LiHe₃⁸⁺ as an irregular planar cluster: a lower bound from the local energy, built term by term

An electron moves around these fixed nuclei, with positions (x, y, z) in bohr:
  1: charge 3 at (−0.03, −0.01, 0)
  2: charge 2 at (0.35, −0.18, 0)
  3: charge 2 at (−0.39, −0.06, 0)
  4: charge 2 at (0.15, 0.29, 0)
E is the ground-state energy. In atomic units, without the constant repulsion between the nuclei, H = −∇²/2 + V, where V is the sum over the nuclei of −(charge)/(distance from the nucleus). Write Δ for ∇².
A variational calculation with many Gaussians gives E ≈ −18.63 (computed). The task is to prove a lower bound without a basis set.

Terms that are alike share a coefficient, and are written as sums:
  Σ is over all the nuclei
  Σ_A is over nucleus 1
  Σ_B is over nucleus 2
  Σ_C is over nucleus 3
  Σ_D is over nucleus 4
  Σ_K is over the pair (1, 3), 0.36 apart
  Σ_L is over the pair (1, 4), 0.35 apart
  Σ_M is over the pair (1, 2), 0.42 apart
  Σ_N is over the pair (2, 4), 0.51 apart
  Σ_T is over the triple (1, 2, 4)
Inside a sum, a, b and d are the electron's distances from the first, second and third nucleus. So |∇a| = 1 and Δa = 2/a, and c = ∇a·∇b is the cosine of the angle between the directions to the two nuclei. Also r² = x² + y² + z².

The local energy of φ = exp(−S) is
  W = Hφ/φ = V + ΔS/2 − |∇S|²/2.
For any state ψ, integration by parts gives ⟨ψ|H − W|ψ⟩ = ∫|∇ψ − ψ∇φ/φ|²/2 ≥ 0, so E ≥ inf W (Barta's inequality). Here S must be finite inside the region. It may have cusps, but no kink across a surface, which would add a delta function to W. W is concave in the coefficients of S, so optimizing them is a convex problem with one constraint for each configuration, and only a few constraints are active. Adding a multiple of f to S changes W at the rate Δf/2 − ∇S·∇f. It can raise the best bound by at most its coefficient times the sum of these rates, weighted by the active constraints' Lagrange multipliers. Limits are for ε → 0⁺. Where W diverges, the constraint is that its leading coefficient is not negative, and the rates are those of that coefficient. The rates use the printed coefficients. Multipliers and optimized values are only computed. The multipliers add up to 1, apart from those where W diverges, and negligible ones are left out. “Proved” means that W ≥ the bound was verified for all configurations by interval arithmetic on boxes, with 1/r as a coordinate far away, and with each pole bounded through its coefficient. Proved bounds are rounded down, and the gaps and their percentages come from the bounds and E as printed.

Start with S = α Σ_A(a) + β Σ_B(a) + γ Σ_C(a) + δ Σ_D(a), a product of orbitals on all the nuclei. W's poles at the nuclei must not be negative, so α ≥ 3, β ≥ 2, γ ≥ 2 and δ ≥ 2. But far away all the ∇a are parallel, so |∇S|² tends to at least 81, and the best bound is only −81/2. S needs each cusp only near its own nucleus.

Each new term comes from a scan of simple ones, with additive constants sized from the variational calculation. Every candidate in turn is added, with all the coefficients roughly optimized, and one is picked by how close its bound comes to the computed E, with a penalty for a long formula. The other candidates shown are sampled afterwards, favouring those that gain, but leaving out any that beat it or nearly tie. Pairs of the candidates shown are tried too, though some may be skipped. A pair is kept only if it looks clearly better than those tried that include the term picked and have no tiny coefficient. The search also tries dropping a term that it added earlier, or changing any additive constant in it. These tries are reported only when they are adopted.

Round 1. About 410 candidates are tried for a term ηf, including these:
  f = ln(5 Σ_A(exp(−3a)) + Σ_B(exp(−3a)) + Σ_C(exp(−3a)) + Σ_D(exp(−3a))).
  f = Σ_M(1/(a² + b²)), Δf = Σ_M(−12/(a² + b²)² + 8a²/(a² + b²)³ + 8b²/(a² + b²)³ + 16abc/(a² + b²)³).
  f = ln(Σ(exp(−3a))), for which, with m for the sum, ∇m = Σ((−3 exp(−3a))∇a), Δm = Σ((9 − 6/a) exp(−3a)) and Δf = Δm/m − |∇m|²/m².
  f = x/(0.03 + r²)², Δf = 24r²x/(0.03 + r²)⁴ − 20x/(0.03 + r²)³.
  f = ln(Σ(a)), for which, with m for the sum, ∇m = Σ((1)∇a), Δm = Σ(2/a) and Δf = Δm/m − |∇m|²/m².
  f = Σ_L(a/(0.3 + b)), Δf = Σ_L(2/(a(0.3 + b)) − 2a/(b(0.3 + b)²) − 2c/(0.3 + b)² + 2a/(0.3 + b)³).
With all the coefficients optimized again:
  f | best η | bound
  ln(5 Σ_A(exp(−3a)) + Σ_B(exp(−3a)) + Σ_C(exp(−3a)) + Σ_D(exp(−3a))) | −1.6 | −19.0
  Σ_M(1/(a² + b²)) | no gain (meaning under about 1% of what is left to gain)
  ln(Σ(exp(−3a))) | −0.97 | −19.5
  x/(0.03 + r²)² | no gain
  ln(Σ(a)) | 1.6 | −36.1
  Σ_L(a/(0.3 + b)) | −0.80 | −31.8
Keep ln(5 Σ_A(exp(−3a)) + Σ_B(exp(−3a)) + Σ_C(exp(−3a)) + Σ_D(exp(−3a))), so that S = α Σ_A(a) + β Σ_B(a) + γ Σ_C(a) + δ Σ_D(a) + η ln(5 Σ_A(exp(−3a)) + Σ_B(exp(−3a)) + Σ_C(exp(−3a)) + Σ_D(exp(−3a))).
With η = −1.6, δ = 0.65, γ = 0.55, β = 0.49 and α = −1.018, E ≥ −19.04 is proved, which leaves a gap of 0.41 to the computed E.
At the optimum, the active constraints are:
  (1) (0.12, 0.3, 0.19), 0.19 from nucleus 4: multiplier 0.52
  (2) (−0.07, −0.19, 0), 0.18 from nucleus 1: multiplier 0.4
  (3) (0.19, −0.31, 0), 0.21 from nucleus 2: multiplier 0.08
  (4) (ε − 0.03, −0.01, 0), on nucleus 1: εW → α − 2.51η − 3 (to three digits), multiplier 0.38

Round 2. About 330 candidates are tried for a term ζf, including these:
  f = ln(Σ_A(exp(−3a)) + 0.5 Σ_B(exp(−3a)) + Σ_C(exp(−3a)) + Σ_D(exp(−3a))).
  f = ln(Σ_A(exp(−4a)) + Σ_B(exp(−4a)) + 0.5 Σ_C(exp(−4a)) + Σ_D(exp(−4a))).
  f = ln(Σ(a)).
  f = Σ_L(a/(1 + b)), Δf = Σ_L(2/(a(1 + b)) − 2a/(b(1 + b)²) − 2c/(1 + b)² + 2a/(1 + b)³).
  f = Σ_N(1/(0.1 + ab)), Δf = Σ_N(−2a/(b(0.1 + ab)²) − 2b/(a(0.1 + ab)²) − 2c/(0.1 + ab)² + 2a²/(0.1 + ab)³ + 2b²/(0.1 + ab)³ + 4abc/(0.1 + ab)³).
  f = x²/√(0.3 + r²), Δf = −7x²/((0.3 + r²)√(0.3 + r²)) + 3r²x²/((0.3 + r²)²√(0.3 + r²)) + 2/√(0.3 + r²).
With all the coefficients optimized again:
  f | rates at (1), (2), (3), (4) | weighted sum | best ζ | bound
  ln(Σ_A(exp(−3a)) + 0.5 Σ_B(exp(−3a)) + Σ_C(exp(−3a)) + Σ_D(exp(−3a))) | 0.87, −1.0, 2.2, −1.6 | −0.38 | −0.16 | −18.99
  ln(Σ_A(exp(−4a)) + Σ_B(exp(−4a)) + 0.5 Σ_C(exp(−4a)) + Σ_D(exp(−4a))) | 0.70, −0.70, −0.65, −2.6 | −0.96 | −0.090 | −18.99
  ln(Σ(a)) | −3.0, 0.82, −2.0, 0.89 | −1.1 | −0.17 | −18.86
  Σ_L(a/(1 + b)) | −2.0, 0.75, −0.56, 0.74 | −0.50 | −0.30 | −18.96
  Σ_N(1/(0.1 + ab)) | 20, 16, 10, 0 | 18 | 0.0050 | −18.95
  x²/√(0.3 + r²) | 1.1, 1.4, 0.79, 0 | 1.2 | 0.055 | −18.99
Keep ln(Σ(a)), so that S = α Σ_A(a) + β Σ_B(a) + γ Σ_C(a) + δ Σ_D(a) + η ln(5 Σ_A(exp(−3a)) + Σ_B(exp(−3a)) + Σ_C(exp(−3a)) + Σ_D(exp(−3a))) + ζ ln(Σ(a)).
With ζ = −0.17, η = −1.65, δ = 0.69, γ = 0.59, β = 0.55 and α = −0.96, E ≥ −18.87 is proved, which leaves a gap of 0.24.
At the optimum, the active constraints are:
  (1) (0.118, 0.196, 0.174), 0.20 from nucleus 4: multiplier 0.36
  (2) (−0.49, −0.27, 0), 0.23 from nucleus 3: multiplier 0.33
  (3) (−0.066, −0.125, 0), 0.12 from nucleus 1: multiplier 0.18
  (4) (0.16, 0.01, 0.02), 0.19 from nucleus 1: multiplier 0.13

Round 3. About 320 candidates are tried for a term κf, including these:
  f = Σ_K(ln(0.03 + ab)), Δf = Σ_K(2a/(b(0.03 + ab)) + 2b/(a(0.03 + ab)) + 2c/(0.03 + ab) − a²/(0.03 + ab)² − b²/(0.03 + ab)² − 2abc/(0.03 + ab)²).
  f = Σ_M(1/(a + b)), Δf = Σ_M(−2/(a(a + b)²) − 2/(b(a + b)²) + 4(1 + c)/(a + b)³).
  f = Σ_K((a − b)²/(a + b)²), Δf = Σ_K(4(a − b)/(a(a + b)²) − 4(a − b)/(b(a + b)²) + 4(1 − c)/(a + b)² − 4(a − b)²/(a(a + b)³) − 4(a − b)²/(b(a + b)³) + 12(1 + c)(a − b)²/(a + b)⁴).
  f = ln(Σ(1/(0.2 + a²))), for which, with m for the sum, ∇m = Σ((−2a/(0.2 + a²)²)∇a), Δm = Σ(8a²/(0.2 + a²)³ − 6/(0.2 + a²)²) and Δf = Δm/m − |∇m|²/m².
  f = Σ_A(ln(0.3 + a)), Δf = Σ_A(2/(a(0.3 + a)) − 1/(0.3 + a)²).
  f = Σ_M(1/(0.3 + ab)), Δf = Σ_M(−2a/(b(0.3 + ab)²) − 2b/(a(0.3 + ab)²) − 2c/(0.3 + ab)² + 2a²/(0.3 + ab)³ + 2b²/(0.3 + ab)³ + 4abc/(0.3 + ab)³).
  f = Σ_K(ab/(1 + a + b)), Δf = Σ_K(2a/(b(1 + a + b)) + 2b/(a(1 + a + b)) + 2c/(1 + a + b) − 2a(2 + c)/(1 + a + b)² − 2b(2 + c)/(1 + a + b)² + 4ab(1 + c)/(1 + a + b)³).
With all the coefficients optimized again:
  f | rates at (1), (2), (3), (4) | weighted sum | best κ | bound
  Σ_K(ln(0.03 + ab)) | −6.5, −13, 14, 2.3 | −3.8 | −0.0043 | −18.846
  Σ_M(1/(a + b)) | 6.6, 4.8, −6.9, −31 | −1.3 | no gain
  Σ_K((a − b)²/(a + b)²) | 1.5, 2.1, 6.5, −0.58 | 2.3 | 0.0029 | −18.853
  ln(Σ(1/(0.2 + a²))) | −1.6, 3.4, −4.1, −5.9 | −0.96 | −0.088 | −18.798
  Σ_A(ln(0.3 + a)) | −1.8, −4.6, 8.1, 3.4 | −0.27 | −0.039 | −18.850
  Σ_M(1/(0.3 + ab)) | 3.27, 10.5, −14.0, −8.34 | 1.0 | 0.0069 | −18.854
  Σ_K(ab/(1 + a + b)) | −0.085, −0.32, 0.94, 0.87 | 0.15 | 0.071 | −18.853
Keep ln(Σ(1/(0.2 + a²))), so that S = α Σ_A(a) + β Σ_B(a) + γ Σ_C(a) + δ Σ_D(a) + η ln(5 Σ_A(exp(−3a)) + Σ_B(exp(−3a)) + Σ_C(exp(−3a)) + Σ_D(exp(−3a))) + ζ ln(Σ(a)) + κ ln(Σ(1/(0.2 + a²))).
With κ = −0.09, ζ = −0.19, η = −1.62, δ = 0.657, γ = 0.536, β = 0.514 and α = −0.895, E ≥ −18.801 is proved, which leaves a gap of 0.17.
At the optimum, the active constraints are:
  (1) (−0.32, −0.31, 0), 0.26 from nucleus 3: multiplier 0.39
  (2) (0.15, 0.23, 0.3), 0.31 from nucleus 4: multiplier 0.29
  (3) (0.11, 0.18, 0.04), 0.12 from nucleus 4: multiplier 0.15
  (4) (0.17, −0.14, 0), 0.18 from nucleus 2: multiplier 0.1
  (5) (−0.05, −0.06, 0), 0.054 from nucleus 1: multiplier 0.07

Round 4. About 310 candidates are tried for a term νf, including these:
  f = z²/(0.03 + r²), Δf = 2/(0.03 + r²) − 14z²/(0.03 + r²)² + 8r²z²/(0.03 + r²)³.
  f = ln(0.7 Σ_A(exp(−6a)) + Σ_B(exp(−6a)) + Σ_C(exp(−6a)) + Σ_D(exp(−6a))).
  f = Σ_T(ln(a + b + d)).
  f = Σ_N((a − b)²), Δf = Σ_N(12 − 4a/b − 4b/a − 4c).
  f = ln(Σ_A(exp(−3a)) + Σ_B(exp(−3a)) + Σ_C(exp(−3a)) + 0.2 Σ_D(exp(−3a))).
  f = ln(Σ_A(exp(−3a)) + Σ_B(exp(−3a)) + Σ_C(exp(−3a)) + 5 Σ_D(exp(−3a))).
  f = Σ_B(1/(0.3 + a²)), Δf = Σ_B(8a²/(0.3 + a²)³ − 6/(0.3 + a²)²).
With all the coefficients optimized again:
  f | rates at (1), (2), (3), (4), (5) | weighted sum | best ν | bound
  z²/(0.03 + r²) | 4.4, −6.9, 11, 13, 28 | 4.6 | 0.0026 | −18.790
  ln(0.7 Σ_A(exp(−6a)) + Σ_B(exp(−6a)) + Σ_C(exp(−6a)) + Σ_D(exp(−6a))) | 5.5, 10, −24, −11, −52 | −3.3 | −0.016 | −18.770
  Σ_T(ln(a + b + d)) | −5.1, −4.8, 16, 9.7, 15 | 1.0 | 0.0060 | −18.796
  Σ_N((a − b)²) | 0.228, 0.659, −1.80, −1.05, 1.64 | 0.020 | no gain
  ln(Σ_A(exp(−3a)) + Σ_B(exp(−3a)) + Σ_C(exp(−3a)) + 0.2 Σ_D(exp(−3a))) | 3.61, 6.27, −4.98, −7.38, −25.3 | −0.030 | no gain
  ln(Σ_A(exp(−3a)) + Σ_B(exp(−3a)) + Σ_C(exp(−3a)) + 5 Σ_D(exp(−3a))) | 6.0, 2.7, −21, −3.1, −11 | −1.1 | −0.11 | −18.732
  Σ_B(1/(0.3 + a²)) | 6.4, 7.0, −3.5, −30, −5.4 | 0.62 | 0.0081 | −18.793
Keep ln(Σ_A(exp(−3a)) + Σ_B(exp(−3a)) + Σ_C(exp(−3a)) + 5 Σ_D(exp(−3a))), so that S = α Σ_A(a) + β Σ_B(a) + γ Σ_C(a) + δ Σ_D(a) + η ln(5 Σ_A(exp(−3a)) + Σ_B(exp(−3a)) + Σ_C(exp(−3a)) + Σ_D(exp(−3a))) + ζ ln(Σ(a)) + κ ln(Σ(1/(0.2 + a²))) + ν ln(Σ_A(exp(−3a)) + Σ_B(exp(−3a)) + Σ_C(exp(−3a)) + 5 Σ_D(exp(−3a))).
With ν = −0.1, κ = −0.09, ζ = −0.196, η = −1.43, δ = 0.513, γ = 0.534, β = 0.528 and α = −0.505, E ≥ −18.735 is proved, which leaves a gap of 0.11.
At the optimum, the active constraints are:
  (1) (−0.35, −0.04, 0.26), 0.26 from nucleus 3: multiplier 0.52
  (2) (0.18, 0.01, 0), 0.21 from nucleus 1: multiplier 0.24
  (3) (0.19, 0.02, 0.31), 0.38 from nucleus 1: multiplier 0.17
  (4) (0.09, 0.29, 0.05), 0.078 from nucleus 4: multiplier 0.05
  (5) (−0.05, −0.02, 0), 0.022 from nucleus 1: multiplier 0.02

Round 5. About 290 candidates are tried for a term τf, including these:
  f = Σ_M((a − b)²), Δf = Σ_M(12 − 4a/b − 4b/a − 4c).
  f = y²/(0.1 + r²), Δf = 2/(0.1 + r²) − 14y²/(0.1 + r²)² + 8r²y²/(0.1 + r²)³.
  f = Σ_T(ln(a + b + d)).
  f = y²/√(0.03 + r²), Δf = −7y²/((0.03 + r²)√(0.03 + r²)) + 3r²y²/((0.03 + r²)²√(0.03 + r²)) + 2/√(0.03 + r²).
  f = Σ_N((a − b)²).
With all the coefficients optimized again:
  f | rates at (1), (2), (3), (4), (5) | weighted sum | best τ | bound
  Σ_M((a − b)²) | −0.12, 3.5, 1.2, 0.17, −33 | 0.33 | 0.019 | −18.727
  y²/(0.1 + r²) | 3.3, 7.5, 4.3, −11, 8.8 | 3.9 | 0.0059 | −18.714
  Σ_T(ln(a + b + d)) | −5.0, 15, −3.9, 8.6, 45 | 1.7 | 0.0063 | −18.725
  y²/√(0.03 + r²) | 2.1, 4.0, 2.5, −4.8, 4.9 | 2.3 | 0.010 | −18.718
  Σ_N((a − b)²) | 0.46, 3.5, 1.6, −10, 1.7 | 0.89 | 0.014 | −18.725
Keep y²/(0.1 + r²), so that S = α Σ_A(a) + β Σ_B(a) + γ Σ_C(a) + δ Σ_D(a) + η ln(5 Σ_A(exp(−3a)) + Σ_B(exp(−3a)) + Σ_C(exp(−3a)) + Σ_D(exp(−3a))) + ζ ln(Σ(a)) + κ ln(Σ(1/(0.2 + a²))) + ν ln(Σ_A(exp(−3a)) + Σ_B(exp(−3a)) + Σ_C(exp(−3a)) + 5 Σ_D(exp(−3a))) + τy²/(0.1 + r²).
With τ = 0.006, ν = −0.13, κ = −0.094, ζ = −0.2, η = −1.4, δ = 0.467, γ = 0.525, β = 0.524 and α = −0.453, E ≥ −18.717 is proved, which leaves a gap of 0.087.

So far, S = −0.453 Σ_A(a) + 0.524 Σ_B(a) + 0.525 Σ_C(a) + 0.467 Σ_D(a) − 1.4 ln(5 Σ_A(exp(−3a)) + Σ_B(exp(−3a)) + Σ_C(exp(−3a)) + Σ_D(exp(−3a))) − 0.2 ln(Σ(a)) − 0.094 ln(Σ(1/(0.2 + a²))) − 0.13 ln(Σ_A(exp(−3a)) + Σ_B(exp(−3a)) + Σ_C(exp(−3a)) + 5 Σ_D(exp(−3a))) + 0.006y²/(0.1 + r²)
gives E ≥ −18.717. The gap is 0.47% of the binding energy, −E.

The search went further. Those steps are left out, as each gained little or was not proved, but they did lead to a better bound. The best one proved is E ≥ −18.71, which leaves a gap of 0.080, and comes from
  S = −0.371 Σ_A(a) + 0.525 Σ_B(a) + 0.532 Σ_C(a) + 0.44 Σ_D(a) − 1.36 ln(5 Σ_A(exp(−3a)) + Σ_B(exp(−3a)) + Σ_C(exp(−3a)) + Σ_D(exp(−3a))) − 0.2 ln(Σ(a)) − 0.09 ln(Σ(1/(0.2 + a²))) − 0.15 ln(Σ_A(exp(−3a)) + Σ_B(exp(−3a)) + Σ_C(exp(−3a)) + 5 Σ_D(exp(−3a))) + 0.008y²/(0.1 + r²) − 0.02 Σ_N((a − b)³).